Weighted clusters for the spin-1/2 J–Q model on the kagome lattice with centred hexagons, J = (1, 0.8), Q = 0.5

Spins 1/2 sit on the infinite kagome lattice with centred hexagons. Its 2D cell has four sites (A1 to A3, B), and A2(0,1) is A2 shifted by (0,1) cells. Each cell's twelve bonds form two symmetry classes:
class 1, J₁ = 1: A1–A2, A1–A2(0,1), A1–A3, A1–A3(−1,1), A2–A3, A2–A3(−1,0) (making a connected net)
class 2, J₂ = 0.8: A1–B, A1–B(−1,0), A2–B(−1,0), A2–B(0,−1), A3–B, A3–B(0,−1) (spokes, making a connected net)
H = Σ J Sᵢ·Sⱼ − Q Σ R counts each bond once, with Q = 0.5 and ħ = 1. Each cell has a term R on the rings A1–A2–A3(−1,0)–B(−1,0), A1–A2–B(−1,0)–A3(−1,1), A1–A2(0,1)–A3(0,1)–B, A1–A2(0,1)–B–A3, A1–A3(−1,1)–A2(−1,1)–B(−1,0) and A1–A3–A2(1,0)–B. On a ring 1–2–3–4, R = Π₁₂Π₃₄ + Π₁₄Π₂₃, with the singlet projector Πᵢⱼ = 1/4 − Sᵢ·Sⱼ. Bound the ground-state energy per site, e.

Bounds are rounded outwards (lower ones down, upper ones up). Unless stated otherwise, gaps and percentages come from the printed numbers.

Let c₁, c₂ be the means of ⟨S·S⟩ over each class and r that of ⟨R⟩ over the rings. Then e = 1.5 c₁ + 1.2 c₂ − 0.75 r. One bond has S·S = −3/4, 1/4 at total spin 0, 1, with levels −0.75, 0.25 in class 1; −0.6, 0.2 in class 2. R lies between 0 and 3/2. Term by term, e ≥ −3 × 0.75 − (3/2) × 0.6 = −3.1500.

Any state bounds e from above. These repeat a unit along the given cell vectors, perhaps with commuting or disjoint gates on top, so that interval arithmetic can evaluate them on the infinite lattice.
optimized unit | repeated by | e ≤
twelve unentangled spins | (1,1) (1,−2) | −0.5484
one 12-site cluster | (1,1) (1,−2) | −0.7833
one 12-site cluster joined by two 4-site gates | (1,1) (1,−2) | −0.8078

For Anderson's cluster bound, spread one cell's total couplings, 6 for c₁, 4.8 for c₂ and −3 for r, over the matching terms in a cluster, to make an operator W. Averaged over its symmetry copies, ⟨W⟩ = 4e in the ground state, so e ≥ λ/4 for its lowest eigenvalue λ. The weights can be tuned, and other terms added with weights that cancel over equivalent places, since neither changes that average. These are six of 47 clusters tried with tuned weights, each the best trade-off of bound and simplicity in its size range, except V, picked as a weaker contrast:
I, a class-2 bond with four of its eight neighbours: A1, B, A3, A2(0,1), A2, A3(−1,1)
II, A1 with its six neighbours: A1, B, B(−1,0), A2, A3, A2(0,1), A3(−1,1)
III, A1 with its six neighbours and four further sites: A1, B, B(−1,0), A2, A3, A2(0,1), A3(−1,1), A2(1,0), A3(−1,0), A3(0,1), A2(−1,1)
IV, A1 with its six neighbours and six further sites: A1, B, B(−1,0), A2, A3, A2(0,1), A3(−1,1), B(0,−1), B(−1,1), A2(1,0), A3(−1,0), A3(0,1), A2(−1,1)
V, B with its six neighbours and six further sites: B, A1, A3, A1(1,0), A2(1,0), A2(0,1), A3(0,1), A2, A1(0,1), A3(1,0), A1(1,−1), A2(1,1), A3(−1,1)
VI, A1 with its six neighbours and eight further sites: A1, B, B(−1,0), A2, A3, A2(0,1), A3(−1,1), B(0,−1), B(−1,1), A1(1,0), A1(−1,0), A2(1,0), A3(−1,0), A3(0,1), A2(−1,1)

The table has certified lower bounds on e, with the number of free weights in brackets. The gap is from a row's best bound to the best trial state's energy, relative to 0.7141, that state's depth below the infinite-temperature energy −0.09375.
cluster | sites | bonds by class | equal weights | tuned weights | added pair terms | added four-site terms | gap | seconds
I | 6 | 6+3 | −1.6863 | −1.2321 (3) | −1.2320 (4) | −1.2018 (8) | 55% | 0.1
II | 7 | 6+6 | −1.4681 | −1.0219 (2) | none free | −1.0215 (3) | 30% | <0.1
III | 11 | 10+10 | −1.1769 | −0.9815 (5) | −0.9734 (8) | −0.9648 (33) | 22% | 1
IV | 13 | 10+14 | −1.1934 | −0.9674 (6) | −0.9598 (13) | not run | 21% | 1
V | 13 | 18+6 | −1.0451 | −0.9768 (1) | −0.9768 (2) | −0.9698 (5) | 23% | 0.9
VI | 15 | 14+16 | −1.1486 | −0.9610 (10) | −0.9498 (22) | not run | 20% | 17
On VI, tuned weights close 55% of the gap from −1.1486 and added pair terms 3.3%.

Number the sites of IV from 1 to 13. Each row's terms share its weight evenly.
for | terms | equal weight | mean in a ground state of that W | tuned weight
c₁ | 1–4, 1–5, 1–6, 1–7 | 2.4 | −0.189 | 4.4
c₁ | 4–5, 6–7 | 1.2 | −0.003 | 1.7
c₁ | 4–11, 5–10, 6–12, 7–13 | 2.4 | −0.632 | −0.1
c₂ | 1–2, 1–3 | 24/35 | −0.400 | 2.3
c₂ | 2–5, 2–6, 3–4, 3–7 | 48/35 | 0.177 | 1.3
c₂ | 2–10, 2–12, 3–11, 3–13 | 48/35 | −0.278 | −0.1
c₂ | 4–8, 5–8, 6–9, 7–9 | 48/35 | −0.229 | 1.3
r | 1–4–3–7, 1–6–2–5 | −1 | 0.090 | −1.2
r | 1–4–11–3, 1–5–10–2, 1–6–12–2, 1–7–13–3 | −2 | 0.991 | −1.8
Equal weights let c₁ be −0.632 on 4–11 but −0.003 on the equivalent 4–5. Tuning gives these two terms the weights −0.025 and 0.85, and both means become −0.203 in a mixture of the tuned W's lowest states. For total Sᶻ = 1/2, 3/2, 5/2, 7/2, 9/2, W's lowest levels are −3.8701, −3.8701, −3.8701, −3.3129, −2.4748, and no other sector goes below the least of them. With these rounded weights, interval Cholesky factorization proves W ≥ −3.8702, so e ≥ −0.9676. The table's −0.9674 comes from a separate certificate, with the weights tuned to seven decimals.

That optimum still tells apart operators that the lattice makes equivalent. Added terms equalize the sets (a), (b) and (c) in turn, each the best of up to four tried, using five of the seven further free weights.
set | added terms | mean just before its turn | weight
(a) | S·S on 1–10, 1–11, 1–12, 1–13 | 0.104 | −0.66
(a) | S·S on 4–7, 5–6 | 0.146 | 0.62
(a) | S·S on 10–12, 11–13 | 0.191 | 0.04
(b) | S·S on 1–8, 1–9 | 0.121 | −0.3
(b) | S·S on 2–4, 2–7, 3–5, 3–6 | 0.153 | 0.3
(b) | S·S on 8–10, 8–11, 9–12, 9–13 | 0.187 | 0
(c) | S·S on 4–6, 5–7 | 0.007 | 0.24
(c) | S·S on 4–10, 5–11, 6–13, 7–12 | −0.025 | −0.24
The nine earlier weights are now 5.31, 1.42, −0.73, 2.56, 1.73, −0.5, 1.01, −0.93, −2.07. With this rounding, W ≥ −3.8464, so e ≥ −0.9616, a gain of 0.006. With unrounded weights, the three steps bring 57%, 26% and 17% of the gain. The table's −0.9598 comes from a separate certificate, with all 13 free weights tuned to seven decimals.

The best lower bound is the table's entry for VI with added pair terms, whose certificate isn't printed. So −0.9498 ≤ e ≤ −0.8078, which is 0.2594 to 0.4014 below the unentangled state's −0.5484. Diagonalizing 20 sites with periods (2,−3) (1,1) gives an uncertified −0.9332.
uncertified mean | optimum of cluster VI | best trial state | difference × coefficient in e
c₁ | −0.2041 | −0.1754 | 0.0431
c₂ | −0.1858 | −0.1687 | 0.0205
r | 0.5608 | 0.4564 | 0.0783
The last column adds up to 0.1419, which differs from cluster VI's gap of 0.1420 owing to rounding.

Retuning cluster IV, without added terms, at other values of Q gives these bounds, beside its uncertified means:
Q | e ≥ | c₁ | c₂ | r
−0.1 | −0.4703 | −0.21 | −0.19 | 0.51
0.1 | −0.6303 | −0.21 | −0.19 | 0.55
0.3 | −0.7975 | −0.21 | −0.20 | 0.56
0.7 | −1.1388 | −0.20 | −0.20 | 0.57
0.9 | −1.3114 | −0.19 | −0.20 | 0.58
1.3 | −1.6622 | −0.18 | −0.20 | 0.59
Used as a trial state at another Q, the original ground state has energy e + (−1.5 r)(Q − 0.5), which can't be below that row's bound. Since e ≤ −0.8078, Q = 1.3 gives r ≤ (−1.6622 + 0.8078)/(−1.2) ≤ 0.712 and Q = −0.1 gives r ≥ (−0.4703 + 0.8078)/0.9 ≥ 0.375.